Two-sided Dirac bounds for a quark with scalar confinement

In the continuum in three dimensions (ħ = c = 1, unit mass), the radial Dirac equations are G′ + κG/r = (1 + S + E − V)F and F′ − κF/r = (1 + S − E + V)G, with V = −0.6e^(−r)/r and S = 0.4 ln(1 + r). The less singular solution is taken at r = 0. Bound the lowest level above −1 for κ = −3, κ = 2 and κ = −4. Errors are relative to E.

Bounds are rounded outwards (lower ones down, upper ones up). Errors come from the printed numbers.

Eliminating F shows that Q = ∫[(G′ + κG/r)²/(1 + S + E − V) + (1 + S − E + V)G²] dr vanishes on an eigenfunction. Its denominator is positive for E > −1, as V ≤ S. Completing the square with any guess y(r) for −F/G gives Q ≥ ∫(1 + y²)(L − E)G² dr, where L = V + ((1 + S)(1 − y²) + y′ − 2κy/r)/(1 + y²). So E ≥ inf L. Since Q falls as E rises, any G with Q < 0 at a trial energy puts a level below it (Talman's minimax). Averages are taken in G². From a simple start, and with coefficients from convex optimization, each step adds the term that does best and can be rounded and proved in interval arithmetic, with near ties going to the shorter formula. A few of the others, picked by rank, are compared with it, using unrounded and uncertified optima. The tables give L at a few radii, the lower bound's error, and the time to round and prove it. Errors are measured from the middle of a validated node count's interval.

Take κ = −3.
1. With y = 0.22, L = V + (0.9516(1 + S) + 1.32/r)/1.0484 ≥ 1.803, tightest at r ≈ 4.1.
2. Adding r/(10 + r) removes 95% of the error. That gain would be 99.6% as large with r/√(100 + r²) and 37% with r/(0.25 + r²). With y = 0.1011 + 0.378r/(10 + r), y′ + 6y/r = 0.6066/r + 0.756(35 + 3r)/(10 + r)² and L ≥ 1.82229, tightest at r ≈ 4.1.
3. Adding r/(1 + r²) removes 37% of the error. That gain would be 81% as large with r e^(−r) and 13% with 1/(1 + r). With y = 0.106 + 0.372r/(10 + r) − 0.014r/(1 + r²), y′ + 6y/r = 0.636/r + 0.744(35 + 3r)/(10 + r)² − 0.014(7 + 5r²)/(1 + r²)² and L ≥ 1.82264, tightest at r ≈ 4.3 and 16.
4. Adding e^(−r) removes 91% of the error. That gain would be 90% as large with r/√(100 + r²) and 60% with 1/(1 + r). With y = 0.125 + 0.3449r/(10 + r) − 0.0681r/(1 + r²) + 0.0474e^(−r), y′ + 6y/r = 0.75/r + 0.6898(35 + 3r)/(10 + r)² − 0.0681(7 + 5r²)/(1 + r²)² + 0.0474(6/r − 1)e^(−r) and L ≥ 1.82319, tightest at r ≈ 2.1 and 4.5.
A node count gives 1.8232467 < E < 1.8232468.
step | L(2) | L(3) | L(4.3) | L(5.9) | L(8) | error | time
1 | 1.895 | 1.821 | 1.804 | 1.822 | 1.863 | 1.1% | 20 ms
2 | 1.82830 | 1.82343 | 1.82231 | 1.82324 | 1.82420 | 0.052% | 0.1 s
3 | 1.82636 | 1.82368 | 1.82265 | 1.82311 | 1.82363 | 0.033% | 0.2 s
4 | 1.823202 | 1.823241 | 1.823192 | 1.823216 | 1.823220 | 0.0031% | 0.4 s
G = r³ e^(−0.76r) has ⟨V + S⟩ ≈ 0.663154 and ⟨0.76²/(2.8281 + S − V)⟩ ≈ 0.164923, whose sum is below 0.8281, so E ≤ 1.8281 (0.27%). G = r³ e^(−1.16√(r² + 25)) has ⟨V + S⟩ ≈ 0.6605353 and ⟨(1.16r/√(25 + r²))²/(2.82351 + S − V)⟩ ≈ 0.1629744, whose sum is below 0.82351, so E ≤ 1.82351 (0.014%). The Schrödinger equation gives about 1.9201, rest mass included, which these bounds exclude even without the node count.

Take κ = 2.
1. With y = −0.2, L = V + (0.96(1 + S) + 0.8/r)/1.04 ≥ 1.67, tightest at r ≈ 2.2.
2. Adding 1/(0.5 + r) removes 99% of the error. That gain would be 96% as large with r/(1 + r). With y = 0.37 − 2.359/(0.5 + r), y′ − 4y/r = −1.48/r + 9.436(2 + 5r)/(r(1 + 2r)²) and L ≥ 1.8286, tightest at r ≈ 2.8 and 5.2.
3. Adding e^(−2r) removes 72% of the error. That gain would be 86% as large with r/(1 + r²). With y = 0.371 − 2.373/(0.5 + r) − 0.74e^(−2r), y′ − 4y/r = −1.484/r + 9.492(2 + 5r)/(r(1 + 2r)²) + 1.48(2 + r)e^(−2r)/r and L ≥ 1.82981, tightest at r ≈ 1.3, 2.5 and 5.1.
A node count gives 1.830271 < E < 1.830272.
step | L(2) | L(2.9) | L(4.3) | L(5.9) | L(8) | error | time
1 | 1.67 | 1.68 | 1.72 | 1.77 | 1.83 | 8.8% | 20 ms
2 | 1.8333 | 1.8288 | 1.8290 | 1.8290 | 1.8335 | 0.091% | 0.1 s
3 | 1.83004 | 1.82993 | 1.82997 | 1.83013 | 1.83449 | 0.025% | 0.3 s
G = r³ e^(−0.76r) has ⟨V + S⟩ ≈ 0.663154 and ⟨(5/r − 0.76)²/(2.8348 + S − V)⟩ ≈ 0.171611, whose sum is below 0.8348, so E ≤ 1.8348 (0.25%). G = r³ e^(−1.14√(r² + 25)) has ⟨V + S⟩ ≈ 0.6644214 and ⟨(5/r − 1.14r/√(25 + r²))²/(2.83061 + S − V)⟩ ≈ 0.1661844, whose sum is below 0.83061, so E ≤ 1.83061 (0.018%).

Take κ = −4.
1. With y = 0.21, L = V + (0.9559(1 + S) + 1.68/r)/1.0441 ≥ 1.892, tightest at r ≈ 5.2.
2. Adding r/√(100 + r²) removes 98% of the error. That gain would be 99% as large with r e^(−0.05r). With y = 0.097 + 0.2364r/√(100 + r²), y′ + 8y/r = 0.776/r + 0.9456(225 + 2r²)/(100 + r²)^(3/2) and L ≥ 1.90806, tightest at r ≈ 4.4 and 8.1.
3. Adding r/(5 + r) removes 65% of the error. That gain would be 96% as large with e^(−0.5r). With y = 0.0755 + 0.17r/√(100 + r²) + 0.10137r/(5 + r), y′ + 8y/r = 0.604/r + 0.68(225 + 2r²)/(100 + r²)^(3/2) + 0.10137(45 + 8r)/(5 + r)² and L ≥ 1.90832, tightest at r ≈ 4.0 and 7.2.
A node count gives 1.9084624 < E < 1.9084625.
step | L(3) | L(4.1) | L(5.5) | L(7.2) | L(10) | error | time
1 | 1.950 | 1.902 | 1.893 | 1.909 | 1.955 | 0.86% | 20 ms
2 | 1.91062 | 1.90811 | 1.90826 | 1.90817 | 1.90892 | 0.021% | 0.1 s
3 | 1.90882 | 1.90833 | 1.90842 | 1.90832 | 1.90985 | 0.0075% | 0.2 s
G = r⁴ e^(−0.78r) has ⟨V + S⟩ ≈ 0.746699 and ⟨0.78²/(2.9129 + S − V)⟩ ≈ 0.166197, whose sum is below 0.9129, so E ≤ 1.9129 (0.23%). G = r⁴ e^(−1.15√(r² + 36)) has ⟨V + S⟩ ≈ 0.74513106 and ⟨(1.15r/√(36 + r²))²/(2.90854 + S − V)⟩ ≈ 0.16340774, whose sum is below 0.90854, so E ≤ 1.90854 (0.0041%).

Without the node counts, the best bounds above put E(2) − E(−3) between 0.0063 and 0.0075, which fixes the sign of this spin–orbit splitting, and E(−4) − E(2) between 0.0777 and 0.0788.